Bounds on the magnetization curve of the spin-1 Heisenberg antiferromagnet on a modulated body-centred cubic lattice, J = (1, 1/2, 2/3, 1)

Spins 1 sit on an infinite body-centred cubic lattice with a periodic pattern of couplings. Its 3D cell has four sites (A, B1, B2, C), and B1(−1,−1,0) is B1 shifted by (−1,−1,0) cells. Each cell's 16 bonds form four symmetry classes:
class 1, J₁ = 1: A–B1, A–B1(−1,−1,0), A–B2, A–B2(−1,1,0) (making sheets)
class 2, J₂ = 1/2: A–B1(−1,0,0), A–B1(0,−1,0), A–B2(−1,0,0), A–B2(0,1,0) (making sheets)
class 3, J₃ = 2/3: B1–C(0,0,−1), B1–C(−1,1,−1), B2–C, B2–C(−1,−1,0) (making sheets)
class 4, J₄ = 1: B1–C(−1,0,−1), B1–C(0,1,−1), B2–C(−1,0,0), B2–C(0,−1,0) (making sheets)
H = Σ J Sᵢ·Sⱼ − h Σ Sᶻᵢ counts each bond once, with ħ = 1. Bound the ground-state energy per site e at every h ≥ 0, and the field h* at which all spins become polarized.

Decimal bounds and ranges are rounded outwards (lower ends down, upper ends up). Gaps and the trial energy's size come from the rounded bounds.

Let c₁, c₂, c₃, c₄ be the mean of ⟨S·S⟩ over each class, and m that of ⟨Sᶻ⟩, which by site letter is m = (1/4)m(A) + (1/2)m(B) + (1/4)m(C). Then e = c₁ + (1/2)c₂ + (2/3)c₃ + c₄ − hm. A piece with total spin T has Tᶻ ≤ T, so any rising line under its levels, plotted against T, is an operator inequality in Tᶻ. Averaged over the piece's symmetry copies, it holds for these means in any state. S₁, S₂, … are a piece's spins as listed, and a sum of spins shares its letter with its quantum number.

The bond A–B1 has levels −2, −1, 1 at T = 0, 1, 2, so c₁ ≥ max[−2, m(A) + m(B) − 2, 2m(A) + 2m(B) − 3].
The bond A–B1(−1,0,0) likewise gives c₂ ≥ max[−2, m(A) + m(B) − 2, 2m(A) + 2m(B) − 3].
The bond B1–C(0,0,−1) likewise gives c₃ ≥ max[−2, m(B) + m(C) − 2, 2m(B) + 2m(C) − 3].
The bond B1–C(−1,0,−1) likewise gives c₄ ≥ max[−2, m(B) + m(C) − 2, 2m(B) + 2m(C) − 3].
(a) On the square {A, C(−1,0,0), B2, B2(−1,1,0)} (opposite corners first), K = S₁+S₂, L = S₃+S₄ and T = K+L give K·L = (1/2)T(T+1) − (1/2)L(L+1) − (1/2)K(K+1). Its lowest level for each T is −6, −5, −3, 0, 4 at T = 0, 1, 2, 3, 4, and Tᶻ averages to m(A) + 2m(B) + m(C). So
  2c₁ + 2c₄ ≥ max[−6, m(A) + 2m(B) + m(C) − 6, 2m(A) + 4m(B) + 2m(C) − 7, 3m(A) + 6m(B) + 3m(C) − 9, 4m(A) + 8m(B) + 4m(C) − 12].
(b) On the six-arm star {B1, A, C(0,0,−1), A(1,1,0), C(−1,0,−1), C(0,1,−1), C(−1,1,−1)}, K = S₂+…+S₇ and T = S₁+K give S₁·K = (1/2)T(T+1) − (1/2)K(K+1) − 1. Its lowest level for each T is −2, −3, −4, −5, −6, −7, −1, 6 at T = 0, 1, 2, 3, 4, 5, 6, 7, and Tᶻ averages to 2m(A) + m(B) + 4m(C). So
  2c₁ + 2c₃ + 2c₄ ≥ max[−7, 12m(A) + 6m(B) + 24m(C) − 37, 14m(A) + 7m(B) + 28m(C) − 43].
(c) The six-arm star {B1, A, A(1,0,0), A(0,1,0), A(1,1,0), C(−1,0,−1), C(0,1,−1)} has the levels of (b), and Tᶻ averages to 4m(A) + m(B) + 2m(C). So
  2c₁ + 2c₂ + 2c₄ ≥ max[−7, 24m(A) + 6m(B) + 12m(C) − 37, 28m(A) + 7m(B) + 14m(C) − 43].
(d) The square {A, C(−1,0,0), B2(−1,0,0), B2(0,1,0)} (opposite corners first) has the levels of (a), and Tᶻ averages to m(A) + 2m(B) + m(C). So
  2c₂ + 2c₃ ≥ max[−6, m(A) + 2m(B) + m(C) − 6, 2m(A) + 4m(B) + 2m(C) − 7, 3m(A) + 6m(B) + 3m(C) − 9, 4m(A) + 8m(B) + 4m(C) − 12].

Minimizing e under these, with c₁ ≤ 1, c₂ ≤ 1, c₃ ≤ 1, c₄ ≤ 1, |m(A)| ≤ 1, |m(B)| ≤ 1 and |m(C)| ≤ 1, gives a broken line:
h | optimal c₁, c₂, c₃, c₄ | optimal m(A), m(B), m(C) | e ≥
0 to 1/6 | 0, −3/2, −3/2, −2 | 1, −1, 1 | −15/4
1/6 to 1/3 | −11/12, −5/4, −5/4, −4/3 | 2/3, −1/3, 1 | −89/24 − (1/4)h
1/3 to 16/3 | −10/9, −7/6, −7/6, −11/9 | 11/18, −2/9, 1 | −133/36 − (7/24)h
16/3 to 20/3 | 0, 0, −7/4, −7/4 | 1, 1/2, −1/4 | −35/12 − (7/16)h
20/3 to 28/3 | 0, 0, −3/2, −3/2 | 1, 1/2, 0 | −5/2 − (1/2)h
28/3 to 40/3 | 1, 1, −1, −1 | 1, 1, 0 | −1/6 − (3/4)h
above 40/3 | 1, 1, 1, 1 | 1, 1, 1 | 19/6 − h
As e is concave in h, and its slope is at least −1, only the corners need proof, each by a positive combination of the inequalities. For example:
  h = 0: e = (7/12)(c₁ + c₃ + c₄) + (5/12)(c₁ + c₂ + c₄) + (1/12)(c₂ + c₃) ≥ −49/24 − 35/24 − 1/4 = −15/4
  h = 16/3: e = (5/6)(c₁ + c₄ − m(A) − 2m(B) − m(C)) + (1/6)(c₁ + c₃ + c₄) + (1/2)(c₂ + c₃ − m(A) − 2m(B) − m(C)) ≥ −35/12 − 7/12 − 7/4 = −21/4
  h = 40/3: e = (1/3)(−m(A)) + (1/3)(−m(B)) + (c₁ − 2m(A) − 2m(B)) + (1/2)(c₂ − 2m(A) − 2m(B)) + (2/3)(c₃ − 2m(B) − 2m(C)) + (c₄ − 2m(B) − 2m(C)) ≥ −1/3 − 1/3 − 3 − 3/2 − 2 − 3 = −61/6

Trial states give upper bounds. In the cone state the spins have azimuth 0° at A, 180° at B1, 180° at B2, 0° at C in every cell, and one polar angle θ. So e ≤ −(19/6) sin²θ + (19/6) cos²θ − h cos θ, which is least at cos θ = (3/38)h, up to 1.
State 1 has A and C down and the rest up: c₁ = −1, c₂ = −1, c₃ = −1, c₄ = −1 and m = 0, so e ≤ −19/6.
State 2 has all spins up: c₁ = 1, c₂ = 1, c₃ = 1, c₄ = 1 and m = 1, so e ≤ 19/6 − h.

The pieces are added one at a time below. Gaps are relative to 3.166, the size of the trial energy at h = 0. The last column is what the inequalities allow once e is at most the trial energy, before that is rounded.
h | e ≥ from bonds | with (a) | with (b) | with (c) | with (d) | e ≤ | gap | m over its saturated value
0 | −6.334 | −5.334 | −4.334 | −3.834 | −3.750 | −3.166 (state 1) | 18% | ≤ 0.40
2 | −6.334 | −5.334 | −4.667 | −4.389 | −4.278 | −3.324 (cone) | 30% | ≤ 0.53
4 | −6.334 | −5.334 | −5.167 | −5.056 | −4.862 | −3.798 (cone) | 34% | 0.01 to 0.64
6 | −6.334 | −5.834 | −5.750 | −5.750 | −5.542 | −4.587 (cone) | 30% | 0.14 to 0.77
8 | −7.167 | −6.667 | −6.667 | −6.667 | −6.500 | −5.692 (cone) | 26% | 0.24 to 0.84
10 | −8.167 | −7.667 | −7.667 | −7.667 | −7.667 | −7.114 (cone) | 17% | 0.39 to 0.92
12 | −9.167 | −9.167 | −9.167 | −9.167 | −9.167 | −8.850 (cone) | 10% | 0.63 to 0.99

Above h = 40/3 the lower bound equals the polarized state's energy, so h* ≤ 40/3. The cone is lower than that state up to h = 38/3. Small tilts εu, with u = 6, −7, −7, 8 on A, B1, B2, C, do better. As Σ(uᵢ − uⱼ)² is 676, 676, 900 and 900 by class, they change a cell's energy by ε²/2 times hΣSᵢuᵢ² − ΣJSᵢSⱼ(uᵢ − uⱼ)² = 198h − 2514, which is negative for h < 419/33. So 12.696 ≤ h* ≤ 13.334.